Barta's bound for the XXZ model on a 13-site fragment of the face-centred cubic lattice

For 13 spins 1/2, H = Σ (−SᵢˣSⱼˣ − SᵢʸSⱼʸ + 0.5 SᵢᶻSⱼᶻ) over 18 bonds: 1–2, 1–3, 1–5, 2–4, 2–6, 3–4, 3–7, 4–6, 4–7, 5–8, 8–9, 8–10, 9–11, 9–12, 10–11, 10–13, 11–12, 11–13. Bound the lowest energy E with total Sᶻ = 1/2, and the step from E to the lowest energy with Sᶻ = 3/2.

Bounds are rounded outwards (lower ones down, upper ones up) unless marked “about”, and the stars' minima are rounded down. Errors and the step's range come from the printed bounds.

Every exchange element is −1/2, though the graph has odd loops, so E ≥ min Hψ/ψ for any ψ > 0 on the 1716 configurations with 6 spins down. If a counts antiparallel bonds, ψ = 1 has Hψ/ψ = 2.25 − 0.75a. As a is at most 14 and averages 18×2×6×7/(13×12) = 126/13, −8.25 ≤ E ≤ −5.019.

Take ψ = tᵃ with t = 1.21. Exchanging an antiparallel bond's spins adds −½t^(the change in a) to the diagonal energy. The worst configuration at each a:
a | configurations | down spins of the worst | Hψ/ψ
14 | 17 | {1,6,7,8,12,13} | −1.25 − ½(4 + 4t⁻¹ + 4t⁻² + 2t⁻³) ≥ −6.834
13 | 98 | {1,6,7,8,10,12} | −1 − ½(2t + 4 + 4t⁻¹ + 2t⁻² + t⁻³) ≥ −6.829
12 | 207 | {1,3,6,8,10,12} | −0.75 − ½(4t + 4 + 4t⁻¹) ≥ −6.823
11 | 300 | {2,3,4,8,9,10} | −0.5 − ½(t³ + 4t + 4 + 2t⁻¹) ≥ −6.633
10 | 333 | {3,4,6,8,9,10} | −0.25 − ½(t³ + t² + 6t + 1 + t⁻¹) ≥ −6.412
9 | 308 | {2,4,6,8,10,12} | −½(t⁴ + t³ + t² + 3t + 2 + t⁻¹) ≥ −5.918
8 | 221 | {2,4,6,8,9,10} | 0.25 − ½(t⁴ + 2t³ + t² + 4t) ≥ −5.746
7 | 136 | {2,4,6,8,9,12} | 0.5 − ½(t⁴ + 2t³ + 3t² + t) ≥ −5.145
6 | 60 | {2,4,6,9,11,12} | 0.75 − ½(2t⁴ + 2t³ + 2t²) ≥ −4.630
5 | 20 | {1,2,3,4,6,12} | 1 − ½(t³ + 2t² + 2t) ≥ −2.560
4 | 10 | {2,3,4,6,7,12} | 1.25 − ½(3t² + t) ≥ −1.552
3 | 4 | {1…6} | 1.5 − ½(t³ + t² + t) ≥ −0.723
1 | 2 | {1,2,3,4,6,7} | 2 − ½(t³) ≥ 1.114
So E ≥ −6.834. Raising t worsens the row a = 12, and lowering it a = 14. Numerically, those values of a hold 31% and 6.9% of the true state's weight.

For comparison, a star of d bonds with Sᶻ = m has its lowest level at −Δ/4 − ½√((d+1)²/4 + (Δ² − 1)m²) if |m| ≤ (d − 1)/2, where Δ = 0.5 is the zz coupling. Its polarized states, at Δd/4, lie higher. H is half the sum of the stars of 2, 3 and 4 bonds around every site, with the minima −0.125 − ½√(1.5² − 0.75×0.5²), −0.125 − 4/4 and −0.125 − ½√(2.5² − 0.75×0.5²), so E ≥ ½(−5×0.844 − 6×1.125 − 2×1.357) = −6.842.

The eigenvector certifies −6.05605 ≤ E ≤ −6.05604. Barta's and Rayleigh's bounds, each optimized, with parameters counted after symmetry and errors relative to that upper end:
  tᵃ (1 parameter): −6.825 (13%) and −5.846 (3.5%)
  a factor per bond and site (9 parameters): −6.333 (4.6%) and −5.909 (2.4%)
  + pairs at distance 2 (16 parameters, 0.1 s): −6.176 (2.0%) and −6.0516 (0.073%)
  + all pairs (22 parameters): −6.153 (1.6%) and −6.0519 (0.068%)
Rayleigh's best t is about 1.353, and at its unrounded value Barta's bound is about −7.5.

With 5 spins down, such functions give [−5.806, −5.6663]. So by them alone the step lies between −5.806 + 6.0519 = 0.2459 and −5.6663 + 6.153 = 0.4867. That sector's eigenvector certifies [−5.67012, −5.67011], and the two eigenvectors narrow the difference to [0.38592, 0.38594].